Weighted clusters for the spin-1/2 ring-exchange model on a bond-depleted square lattice, J = (0.5, 0.5, 1), K = 0.5

Spins 1/2 sit on an infinite square lattice with 1/4 of its bonds removed. Its 2D cell has eight sites (A1, A2, B1, B2, C1, C2, D1, D2), and D2(−1,0) is D2 shifted by (−1,0) cells. Each cell's twelve bonds form three symmetry classes:
class 1, J₁ = 0.5: A1–C1, A1–C2, A2–C1, A2–C2 (making squares)
class 2, J₂ = 0.5: B1–D1, B1–D2, B2–D1, B2–D2(−1,0) (making chains)
class 3, J₃ = 1: A1–B1, A1–B2, A2–B1(−1,−1), A2–B2(0,−1) (making chains)
H = Σ J Sᵢ·Sⱼ + K Σ R counts each bond once, with K = 0.5 and ħ = 1. Each cell has a term R on the rings A1–B1–D1–B2 and A2–B1(−1,−1)–D2(−1,−1)–B2(0,−1). It is the cyclic permutation of the four spins plus its inverse. Bound the ground-state energy per site, e.

Bounds are rounded outwards (lower ones down, upper ones up). Unless stated otherwise, gaps and percentages come from the printed numbers.

Let c₁, c₂, c₃ be the means of ⟨S·S⟩ over each class and r that of ⟨R⟩ over the rings. Then e = 0.25 c₁ + 0.25 c₂ + 0.5 c₃ + 0.125 r. One bond has S·S = −3/4, 1/4 at total spin 0, 1, with levels −0.375, 0.125 in classes 1 and 2; −0.75, 0.25 in class 3. R lies between −2 and 2. Term by term, e ≥ −0.375 − (1/2) × 0.75 − (1/4) × 1 = −1.0000.

Any state bounds e from above. These repeat a unit along the given cell vectors, perhaps with commuting or disjoint gates on top, so that interval arithmetic can evaluate them on the infinite lattice.
optimized unit | repeated by | e ≤
eight unentangled spins | (1,0) (0,1) | −0.25 + 10⁻⁶
one 16-site cluster | (1,1) (1,−1) | −0.3689
one 16-site cluster joined by three 4-site gates | (1,2) (1,0) | −0.3938

For Anderson's cluster bound, spread one cell's total couplings, 2 for c₁, 2 for c₂, 4 for c₃ and 1 for r, over the matching terms in a cluster, to make an operator W. Averaged over its symmetry copies, ⟨W⟩ = 8e in the ground state, so e ≥ λ/8 for its lowest eigenvalue λ. The weights can be tuned, and other terms added with weights that cancel over equivalent places, since neither changes that average. These are six of 47 clusters tried with tuned weights, each the best trade-off of bound and simplicity in its size range, except III, picked as a weaker contrast:
I, a class-3 bond with five of its six neighbours: A1, B1, B2, D1, C2, A2(1,1), C1
II, a class-3 bond with five of its six neighbours and two further sites: A1, B1, B2, D1, C2, D2, A2(1,1), B2(1,0), A2
III, a class-1 square with its four neighbours and two further sites: A1, C1, A2, C2, B1, B2, B2(0,−1), B1(−1,−1), D1, D2(−1,−1)
IV, B1 with its four neighbours and six further sites: B1, A1, A2(1,1), D1, D2, B2, B2(1,0), C2, C1(1,1), C1, C2(1,1)
V, A1 with its four neighbours and eight further sites: A1, B1, B2, D1, C1, C2, A2, D2, D2(−1,0), A2(0,1), A2(1,1), B1(−1,0), B2(1,0)
VI, a dodecagon with four of its twelve neighbours: A1, B1, D2, B2(1,0), A1(1,0), C1(1,0), A2(1,0), B1(0,−1), D1(0,−1), B2(0,−1), A2, C2, A1(0,−1), A2(1,1), C1, C2(1,0)

The table has certified lower bounds on e, with the number of free weights in brackets. The gap is from a row's best bound to the best trial state's energy, relative to 0.4251, that state's depth below the infinite-temperature energy 0.03125.
cluster | sites | bonds by class | equal weights | tuned weights | added pair terms | added four-site terms | gap | seconds
I | 7 | 2+2+3 | −0.5254 | −0.4966 (4) | −0.4965 (7) | −0.4965 (27) | 24% | 0.1
II | 9 | 2+4+4 | −0.5196 | −0.4719 (8) | −0.4678 (14) | −0.4637 (68) | 16% | 2
III | 10 | 4+4+4 | −0.4934 | none free | none free | none free | 23% | <0.1
IV | 11 | 4+4+4 | −0.4616 | −0.4402 (3) | −0.4396 (6) | −0.4323 (26) | 9.1% | 1
V | 13 | 4+6+6 | −0.4913 | −0.4376 (6) | −0.4359 (11) | not run | 9.9% | 2
VI | 16 | 8+4+8 | −0.5290 | −0.5288 (2) | none free | not run | 32% | 14
On IV, tuned weights close 32% of the gap from −0.4616, added pair terms 0.88% and added four-site terms 11%. The 11 sites of IV beat the 16 of VI by 0.0965.

Number the sites of V from 1 to 13. Each row's terms share its weight evenly.
for | terms | equal weight | mean in a ground state of that W | tuned weight
c₁ | 1–5, 1–6 | 1 | −0.391 | 1.99
c₁ | 5–7, 6–7 | 1 | −0.498 | 0.01
c₂ | 2–4, 3–4 | 2/3 | −0.283 | 0.52
c₂ | 2–8, 3–9 | 2/3 | −0.033 | 1.02
c₂ | 8–13, 9–12 | 2/3 | −0.173 | 0.46
c₃ | 1–2, 1–3 | 4/3 | −0.204 | 2.28
c₃ | 2–11, 3–10 | 4/3 | −0.249 | 1.33
c₃ | 10–12, 11–13 | 4/3 | −0.498 | 0.39
r | 1–2–4–3 | 1/3 | −1.033 | 0.66
r | 10–12–9–3, 11–2–8–13 | 2/3 | −1.653 | 0.34
Equal weights let c₃ be −0.498 on 10–12 but −0.204 on the equivalent 1–2. Tuning gives these two terms the weights 0.20 and 1.1, and both means become −0.266 in a mixture of the tuned W's lowest states. For total Sᶻ = 1/2, 3/2, 5/2, 7/2, 9/2, W's lowest levels are −3.5004, −3.5004, −3.4956, −3.3353, −2.4767, and no other sector goes below the least of them. With these rounded weights, interval Cholesky factorization proves W ≥ −3.5004, so e ≥ −0.4376.

That optimum still tells apart operators that the lattice makes equivalent. Added terms equalize the sets (a) and (b) in turn, each the best of up to four tried, using two of the five further free weights.
set | added terms | mean just before its turn | weight
(a) | S·S on 2–9, 3–8 | −0.039 | 0.2
(a) | S·S on 4–12, 4–13 | −0.134 | −0.2
(b) | S·S on 1–4 | 0.244 | −0.56
(b) | S·S on 8–11, 9–10 | 0.248 | 0.56
The ten earlier weights are now 1.99, 0.01, 0.34, 1.14, 0.52, 2.1, 1.42, 0.48, 0.63, 0.37. With this rounding, W ≥ −3.4881, so e ≥ −0.4361, a gain of 0.0015. With unrounded weights, the two steps bring 91% and 9% of the gain. The table's −0.4359 comes from a separate certificate, with all eleven free weights tuned to seven decimals.

The best lower bound is the table's entry for IV with added four-site terms, whose certificate isn't printed. So −0.4323 ≤ e ≤ −0.3938, which is 0.1438 to 0.1823 below the unentangled state's −0.25. Diagonalizing 16 sites with periods (1,1) (1,−1) gives an uncertified −0.4167.
uncertified mean | optimum of cluster IV | best trial state | difference × coefficient in e
c₁ | −0.3192 | −0.3351 | −0.0040
c₂ | −0.2395 | −0.2250 | 0.0036
c₃ | −0.2650 | −0.2643 | 0.0004
r | −1.2806 | −0.9730 | 0.0385
The last column adds up to 0.0385, which is cluster IV's gap.

Retuning cluster V, without added terms, at other values of K gives these bounds, beside its uncertified means:
K | e ≥ | c₁ | c₂ | c₃ | r
−0.1 | −0.3753 | −0.35 | −0.36 | −0.36 | 0.62
0.1 | −0.3558 | −0.37 | −0.34 | −0.36 | 0.11
0.3 | −0.3765 | −0.36 | −0.25 | −0.30 | −0.98
0.7 | −0.5062 | −0.33 | −0.21 | −0.26 | −1.39
0.9 | −0.5760 | −0.33 | −0.21 | −0.25 | −1.40
1.3 | −0.7172 | −0.33 | −0.21 | −0.24 | −1.42
Used as a trial state at another K, the original ground state has energy e + (0.25 r)(K − 0.5), which can't be below that row's bound. Since e ≤ −0.3938, K = 1.3 gives r ≥ (−0.7172 + 0.3938)/0.2 ≥ −1.617 and K = 0.1 gives r ≤ (−0.3558 + 0.3938)/(−0.1) ≤ −0.380.